Temple and Lehmann bounds for a Molière-type screened nucleus in the p wave

In the continuum in three dimensions, H = −½∇² + V(r) in atomic units, with V(r) = −12(0.35e^(−r) + 0.55e^(−4r) + 0.1e^(−20r))/r. Bound the lowest level E with ℓ = 1, using N-term polynomials in r times r² e^(−2.5r) or in r² times r² e^(−0.5r²) as reduced radial functions. Errors are relative to the binding energy.

Bounds are rounded outwards (lower ones down, upper ones up). Errors and the gap come from the printed numbers.

Temple's bound, E ≥ ⟨H⟩ − σ²/(ρ − ⟨H⟩) with σ² = ⟨H²⟩ − ⟨H⟩², follows from (H − E)(H − ρ) ≥ 0. It needs a ρ above ⟨H⟩ and no higher than the rest of this sector's spectrum. Bargmann's limit on the number of levels, ∫ r max(−V, 0) dr/1.5 ≈ 3.940, doesn't exclude a second one, but a validated node count does, so ρ = 0. For reference, node counting gives −0.346119 < E < −0.346118. The tables give the N-term Ritz upper bound, that state's variance and Temple bound, and Lehmann's lower bound. Brackets give errors from the middle of the node count's interval.

For u = r² e^(−2.5r), Hu/u = 5/r − 3.125 − 4.2e^(−r)/r − 6.6e^(−4r)/r − 1.2e^(−20r)/r. ⟨1/r⟩ = 5/4 = 1.25, ⟨e^(−r)/r⟩ = 3125/5184 ≈ 0.6028164, ⟨e^(−4r)/r⟩ = 3125/26244 ≈ 0.1190748 and ⟨e^(−20r)/r⟩ = 1/500 = 0.002, so ⟨H⟩ ≈ −0.195123. The square is 25/r² − 31.25/r + 9.765625 − 42e^(−r)/r² + 26.25e^(−r)/r + 17.64e^(−2r)/r² − 66e^(−4r)/r² + 41.25e^(−4r)/r + 55.44e^(−5r)/r² + 43.56e^(−8r)/r² − 12e^(−20r)/r² + 7.5e^(−20r)/r + 10.08e^(−21r)/r² + 15.84e^(−24r)/r² + 1.44e^(−40r)/r², so ⟨H²⟩ ≈ 52.0833 − 39.0625 + 9.7656 − 50.6366 + 15.8239 + 13.3929 − 23.5768 + 4.9118 + 14.4375 + 5.1633 − 0.2000 + 0.0150 + 0.1494 + 0.1691 + 0.0041 ≈ 2.440 and σ² ≈ 2.402. Temple subtracts 2.402/0.1951 ≈ 12.31.
With u normalized and ru added, the matrices of 1, H and H² are S ≈ [[1, 1], [1, 1.2]], H ≈ [[−0.195123, −0.162556], [−0.162556, 0.149304]] and G ≈ [[2.44008, 1.97074], [1.97074, 2.53268]]. From the unrounded entries, Ritz's equation is λ² − 1.20134λ − 0.277785 ≈ 0. Lehmann's bound, the best Temple bound in the span, is the root below ρ of det(G − ρH − λ(H − ρS)), here λ² + 9.19490λ − 41.3293 ≈ 0.
N | Ritz | its σ² | its Temple bound | Lehmann
1 | −0.195 (44%) | 2.40 | −12.6 (3540%) | −12.6 (3540%)
2 | −0.198 (43%) | 2.50 | −12.9 (3630%) | −12.6 (3540%)
3 | −0.317 (8.4%) | 1.26 | −4.30 (1140%) | −2.87 (729%)
4 | −0.3259 (5.8%) | 0.998 | −3.39 (879%) | −2.38 (588%)
6 | −0.3427 (0.99%) | 0.328 | −1.300 (276%) | −0.835 (141%)
8 | −0.3454453 (0.19%) | 0.10796 | −0.658 (90%) | −0.486 (40%)
At N = 8 (0.1 s), the Ritz state's innermost 1% of probability carries 88% of σ², and its outermost 1% carries under 1%.

For u = r² e^(−0.5r²), Hu/u = 2.5 − 0.5r² − 4.2e^(−r)/r − 6.6e^(−4r)/r − 1.2e^(−20r)/r. ⟨r²⟩ = 5/2 = 2.5, ⟨e^(−r)/r⟩ ≈ 0.2220106, ⟨e^(−4r)/r⟩ ≈ 0.01546064 and ⟨e^(−20r)/r⟩ ≈ 0.00005373779, so ⟨H⟩ ≈ 0.215451. The square is 6.25 − 2.5r² + 0.25r⁴ − 21e^(−r)/r + 4.2r e^(−r) + 17.64e^(−2r)/r² − 33e^(−4r)/r + 6.6r e^(−4r) + 55.44e^(−5r)/r² + 43.56e^(−8r)/r² − 6e^(−20r)/r + 1.2r e^(−20r) + 10.08e^(−21r)/r² + 15.84e^(−24r)/r² + 1.44e^(−40r)/r², so ⟨H²⟩ ≈ 6.250 − 6.250 + 2.188 − 4.662 + 1.343 + 1.815 − 0.510 + 0.060 + 0.922 + 0.217 − 0.0003 + 3×10⁻⁶ + 0.003 + 0.003 + 0.00007 ≈ 1.379 and σ² ≈ 1.333. As ⟨H⟩ isn't below ρ, there is no lower bound yet.
Adding r²u gives S ≈ [[1, 2.5], [2.5, 8.75]], H ≈ [[0.215451, 0.471179], [0.471179, 4.0613]] and G ≈ [[1.37912, 1.19746], [1.19746, 8.05193]]. From the unrounded entries, Ritz's equation is λ² − 1.43624λ + 0.261200 ≈ 0.
N | Ritz | its σ² | its Temple bound | Lehmann
1 | 0.216 (162%) | 1.33 | none | none
2 | 0.214 (162%) | 1.22 | none | none
3 | 0.047 (114%) | 1.40 | none | none
4 | 0.045 (113%) | 1.56 | none | none
6 | −0.02615 (92%) | 2.046 | −78.3 (22500%) | −71.9 (20700%)
8 | −0.0706 (80%) | 2.56 | −36.4 (10400%) | −28.3 (8080%)
At N = 8 (1.8 s), the Ritz state's innermost 1% of probability carries 76% of σ², and its outermost 1% carries 1%.

With ρ = 0, the tables give at best −0.486 ≤ E ≤ −0.3454453, a gap of 41%.